Masses 1, 2, 4 and 10 with charges 1, 3, 2 and 3 in a 3D trap, at coupling 0.2

In the 3D continuum (ħ = 1), with no exchange symmetry imposed,
H = p₁²/2 + p₂²/4 + p₃²/8 + p₄²/20 + r₁²/2 + 3r₂²/2 + r₃² + 3r₄²/2 + 0.6/r₁₂ + 0.4/r₁₃ + 0.6/r₁₄ + 1.2/r₂₃ + 1.8/r₂₄ + 1.2/r₃₄.
Bound the lowest energy E.

Final and intermediate bounds are rounded outwards (lower ones down, upper ones up), with their coefficients rounded in the safe direction. Gaps come from the printed bounds.

1. No repulsion. Dropping the positive repulsion leaves independent oscillators, so E ≥ (3/2)(1 + √6/2 + √2/2 + √30/10) ≥ 5.219.

2. Tangents. By convexity in r², g/r ≥ 3g/(2d) − gr²/(2d³):
d = 1.7: 0.6/r₁₂ ≥ 0.5294 − 0.123r₁₂²/2
d = 2: 0.4/r₁₃ ≥ 0.3 − 0.05r₁₃²/2
d = 1.6: 0.6/r₁₄ ≥ 0.5625 − 0.147r₁₄²/2
d = 1.4: 1.2/r₂₃ ≥ 1.2857 − 0.438r₂₃²/2
d = 1.3: 1.8/r₂₄ ≥ 2.0769 − 0.820r₂₄²/2
d = 1.3: 1.2/r₃₄ ≥ 1.3846 − 0.547r₃₄²/2
The potential is then at least 6.1391 + Σ Kᵢⱼrᵢ·rⱼ/2, with K = [0.68, 0.123, 0.05, 0.147; 0.123, 1.619, 0.438, 0.82; 0.05, 0.438, 0.965, 0.547; 0.147, 0.82, 0.547, 1.486].

3. A sum of squares. For symmetric B and the mass matrix M, Σ ‖(∇ⱼ + (Br)ⱼ)ψ‖²/(2mⱼ) ≥ 0 says that the kinetic energy plus r·BM⁻¹Br/2 is at least (3/2)Σ Bᵢᵢ/mᵢ. B = [0.81, 0.07, 0.03, 0.11; 0.07, 1.75, 0.3, 0.63; 0.03, 0.3, 1.87, 0.55; 0.11, 0.63, 0.55, 3.44] leaves
K − BM⁻¹B = [0.020015, −0.00413, −0.004875, −0.006115; −0.00413, 0.02066, −0.0015, 0.00308; −0.004875, −0.0015, 0.014625, 0.002875; −0.006115, 0.00308, 0.002875, 0.016465],
which is diagonally dominant, hence nonnegative. Dropping it, E ≥ 6.1391 + (3/2)(0.81 + 1.75/2 + 1.87/4 + 3.44/10) ≥ 9.883.

4. A Gaussian trial state. In exp(−r·Cr/20), ⟨pᵢ²⟩ = 0.15Cᵢᵢ, and each Cartesian component has the covariance 5C⁻¹. A component of rᵢⱼ has the variance σ² = 5(C⁻¹ᵢᵢ + C⁻¹ⱼⱼ − 2C⁻¹ᵢⱼ), and ⟨1/rᵢⱼ⟩ = √(2/π)/σ. Take C = [7, 1, 1, 1; 1, 17, 3, 7; 1, 3, 17, 7; 1, 7, 7, 31], whose leading minors are 7, 118, 1932, 50400, with C⁻¹ = [7308, −336, −336, −84; −336, 3312, −288, −672; −336, −288, 3312, −672; −84, −672, −672, 1932]/50400.
Kinetic energy: 0.075(7 + 17/2 + 17/4 + 31/10) ≤ 1.7138
Trap: (15/2)(7308 + 3·3312 + 2·3312 + 3·1932)/50400 ≤ 4.4143
Repulsion: √(20160/π)·(0.6/√11292 + 0.4/√11292 + 0.6/√9408 + 1.2/√7200 + 1.8/√6588 + 1.2/√6588) ≤ 5.3432
So E ≤ 1.7138 + 4.4143 + 5.3432 ≤ 11.472.

Result: 9.883 ≤ E ≤ 11.472. The gap is 25.4% of the trial energy's rise above step 1, 6.253.

Second case. With no exchange symmetry imposed,
H = p₁²/2 + p₂²/4 + p₃²/8 + p₄²/20 + r₁²/2 + 3r₂²/2 + r₃² + 3r₄²/2 + 1.5/r₁₂ + 1/r₁₃ + 1.5/r₁₄ + 3/r₂₃ + 4.5/r₂₄ + 3/r₃₄.

1. No repulsion. Dropping the positive repulsion leaves independent oscillators, so E ≥ (3/2)(1 + √6/2 + √2/2 + √30/10) ≥ 5.21.

2. Tangents. By convexity in r², g/r ≥ 3g/(2d) − gr²/(2d³):
d = 2: 1.5/r₁₂ ≥ 1.125 − 0.188r₁₂²/2
d = 2: 1/r₁₃ ≥ 0.75 − 0.125r₁₃²/2
d = 2: 1.5/r₁₄ ≥ 1.125 − 0.188r₁₄²/2
d = 1.7: 3/r₂₃ ≥ 2.647 − 0.611r₂₃²/2
d = 1.7: 4.5/r₂₄ ≥ 3.970 − 0.916r₂₄²/2
d = 1.7: 3/r₃₄ ≥ 2.647 − 0.611r₃₄²/2
The potential is then at least 12.264 + Σ Kᵢⱼrᵢ·rⱼ/2, with K = [0.499, 0.188, 0.125, 0.188; 0.188, 1.285, 0.611, 0.916; 0.125, 0.611, 0.653, 0.611; 0.188, 0.916, 0.611, 1.285].

3. A sum of squares. B = [0.69, 0.12, 0.08, 0.13; 0.12, 1.5, 0.5, 0.79; 0.08, 0.5, 1.36, 0.64; 0.13, 0.79, 0.64, 2.9] leaves
K − BM⁻¹B = [0.01241, −0.00507, 0.00428, 0.0004; −0.00507, 0.02069, 0.00584, −0.0012; 0.00428, 0.00584, 0.01824, −0.0001; 0.0004, −0.0012, −0.0001, 0.01265],
which is diagonally dominant, hence nonnegative. Dropping it, E ≥ 12.264 + (3/2)(0.69 + 1.5/2 + 1.36/4 + 2.9/10) ≥ 15.36.

4. A Gaussian trial state. Take C = [6, 1, 1, 2; 1, 14, 5, 9; 1, 5, 12, 8; 2, 9, 8, 22], whose leading minors are 6, 83, 842, 11605, with C⁻¹ = [1998, −26, −55, −151; −26, 1162, −220, −393; −55, −220, 1320, −385; −151, −393, −385, 842]/11605.
Kinetic energy: 0.075(6 + 14/2 + 12/4 + 22/10) = 1.365
Trap: (15/2)(1998 + 3·1162 + 2·1320 + 3·842)/11605 ≤ 6.883
Repulsion: √(4642/π)·(1.5/√3212 + 1/√3428 + 1.5/√3142 + 3/√2922 + 4.5/√2790 + 3/√2932) ≤ 10.241
So E ≤ 1.365 + 6.883 + 10.241 ≤ 18.49.

Result: 15.36 ≤ E ≤ 18.49. The gap is 23.6% of the trial energy's rise above step 1, 13.28.

Third case. With no exchange symmetry imposed,
H = p₁²/2 + p₂²/4 + p₃²/8 + p₄²/20 + r₁²/2 + 3r₂²/2 + r₃² + 3r₄²/2 + 3/r₁₂ + 2/r₁₃ + 3/r₁₄ + 6/r₂₃ + 9/r₂₄ + 6/r₃₄.

1. No repulsion. As in the last case.

2. Tangents. By convexity in r², g/r ≥ 3g/(2d) − gr²/(2d³):
d = 2.3: 3/r₁₂ ≥ 1.956 − 0.247r₁₂²/2
d = 2.3: 2/r₁₃ ≥ 1.304 − 0.165r₁₃²/2
d = 2.2: 3/r₁₄ ≥ 2.045 − 0.282r₁₄²/2
d = 2.12: 6/r₂₃ ≥ 4.245 − 0.630r₂₃²/2
d = 2.1: 9/r₂₄ ≥ 6.428 − 0.972r₂₄²/2
d = 2.1: 6/r₃₄ ≥ 4.285 − 0.648r₃₄²/2
The potential is then at least 20.263 + Σ Kᵢⱼrᵢ·rⱼ/2, with K = [0.306, 0.247, 0.165, 0.282; 0.247, 1.151, 0.63, 0.972; 0.165, 0.63, 0.557, 0.648; 0.282, 0.972, 0.648, 1.098].

3. A sum of squares. B = [0.52, 0.17, 0.12, 0.24; 0.17, 1.38, 0.56, 0.91; 0.12, 0.56, 1.14, 0.72; 0.24, 0.91, 0.72, 2.2] leaves
K − BM⁻¹B = [0.01179, 0.00266, 0.00352, 0.00545; 0.00266, 0.00869, −0.00192, 0.0023; 0.00352, −0.00192, 0.00906, 0.0008; 0.00545, 0.0023, 0.0008, 0.01275],
which is diagonally dominant, hence nonnegative. Dropping it, E ≥ 20.263 + (3/2)(0.52 + 1.38/2 + 1.14/4 + 2.2/10) ≥ 22.83.

4. A Gaussian trial state. Take C = [6, 1, 2, 2; 1, 14, 6, 10; 2, 6, 9, 7; 2, 10, 7, 20], whose leading minors are 6, 83, 499, 5809, with C⁻¹ = [1054, 65, −234, −56; 65, 726, −290, −268; −234, −290, 1044, −197; −56, −268, −197, 499]/5809.
Kinetic energy: 0.075(6 + 14/2 + 9/4 + 20/10) ≤ 1.294
Trap: (15/2)(1054 + 3·726 + 2·1044 + 3·499)/5809 ≤ 8.802
Repulsion: √(2323.6/π)·(3/√1650 + 2/√2566 + 3/√1665 + 6/√2350 + 9/√1761 + 6/√1937) ≤ 17.989
So E ≤ 1.294 + 8.802 + 17.989 ≤ 28.09.

Result: 22.83 ≤ E ≤ 28.09. The gap is 23.0% of the trial energy's rise above step 1, 22.88.